A spin-4 Bose gas with collision energies 0, 7, 0, 6, 5: bounds for all particle numbers

N bosons of spin f = 4 share one spatial mode, so each has 9 states. With n_F the number of pairs of total spin F = 0, 2, 4, 6, 8,
H = 7 n₂ + 6 n₆ + 5 n₈.
Bound the ground-state energy E_N for every N, and the energy per pair e = lim 2E_N/N².

Bounds are rounded outwards (lower ones down, upper ones up). Pair fractions are rounded to sum to 1.

The energy per pair is linear in the fractions x_F of pairs with each F, and any condensate bounds it from above. In one Zeeman state the x_F are squared Clebsch–Gordan coefficients, and the energies are about 5 for |4⟩, 5.467 for |3⟩, 3.681 for |2⟩, 4.746 for |1⟩ and 4.126 for |0⟩. The lowest has x = (0, 0, 45/143, 14/55, 28/65). Among all superpositions of two Zeeman states, the following have the two lowest interior minima. The state √p |4⟩ + √(1 − p) |−2⟩ has 5 p² + (2632/715) (1 − p)² + (2006/429) p(1 − p), which is at most 3.231 at p = 0.335. The state √p |3⟩ + √(1 − p) |−3⟩ has (82/15) p² + (82/15) (1 − p)² + (799/195) p(1 − p), which is 977/260 ≤ 3.758 at p = 1/2. Varying all 9 amplitudes gives e ≤ 3.188, with x ≈ (0, 0.0462, 0.4262, 0.2263, 0.3013).

For k = 1, …, 8, the rank-k multipole's square, N + 2 Σ R_k(F) n_F with the 6j symbol R_k(F) = 9{4 4 F; 4 4 k}, isn't negative. So G_k = Σ R_k(F) x_F ≥ −1/(N − 1), which tends to 0. Minimizing over the x_F under such conditions bounds e from below. Start from e ≥ 0 at x₀ = 1, and each time impose the violated one that gains most. Bounds come from the unrounded minima.
1. G₅ = (−572 x₀ + 247 x₂ − 166 x₄ + 241 x₆ + 16 x₈)/572 is −1 there. Imposing G₅ ≥ 0 gives e ≥ 2.447, at x₄ = 241/407 and x₆ = 166/407. In its place, G₁ (which was −1.0) would give 1.923, G₃ (which was −1.0) would give no gain and G₇ (which was −1.0) would give no gain.
2. G₁ = (−20 x₀ − 17 x₂ − 10 x₄ + x₆ + 16 x₈)/20 is −0.276 there. Imposing G₁ ≥ 0 gives e ≥ 3.053, at x₄ = 64/143, x₆ = 16/55 and x₈ = 17/65. In its place, G₂ (which was −0.30) would give 2.695.
3. G₂ = (1540 x₀ + 883 x₂ − 230 x₄ − 791 x₆ + 784 x₈)/1540 is −0.0831 there. Imposing G₂ ≥ 0 gives e ≥ 3.187, at x₂ ≈ 0.046, x₄ ≈ 0.426, x₆ ≈ 0.226 and x₈ ≈ 0.302.
All 8 now hold. As Σ x_F = 1,
7 x₂ + 6 x₆ + 5 x₈ = 2279/715 + (128/15) G₅ + (31/33) G₁ + (21/13) G₂ + (3339/715) x₀,
so for every N, (2279/715) N(N − 1) − (7928/715) N ≤ 2E_N ≤ 3.188 N(N − 1).

Before rounding, the two sides agree within 10⁻⁵, so no condensate beats the best one found by more than that, while the mean over all pair states is 22/5. Unrounded, the best condensate has G₁ ≈ 0, G₂ ≈ 0, G₃ ≈ 0.23, G₄ ≈ 0.0047, G₅ ≈ 0, G₆ ≈ 0.18, G₇ ≈ 0.19, G₈ ≈ 0.067.

At finite N, the bounds on E_N are:
N | ≥ (same certificate) | ≥ (linear program at this N) | ≤ (diagonalization) | ≤ (condensate)
6 | 14.5 | 19.0 | 29.4 | 47.9
8 | 44.8 | 49.7 | 68.4 | 89.3
9 | 64.8 | 69.7 | 87.9 | 114.8
12 | 143.8 | 147.9 | 175.6 | 210.5
16 | 293.7 | 294.9 | 340.7 | 382.6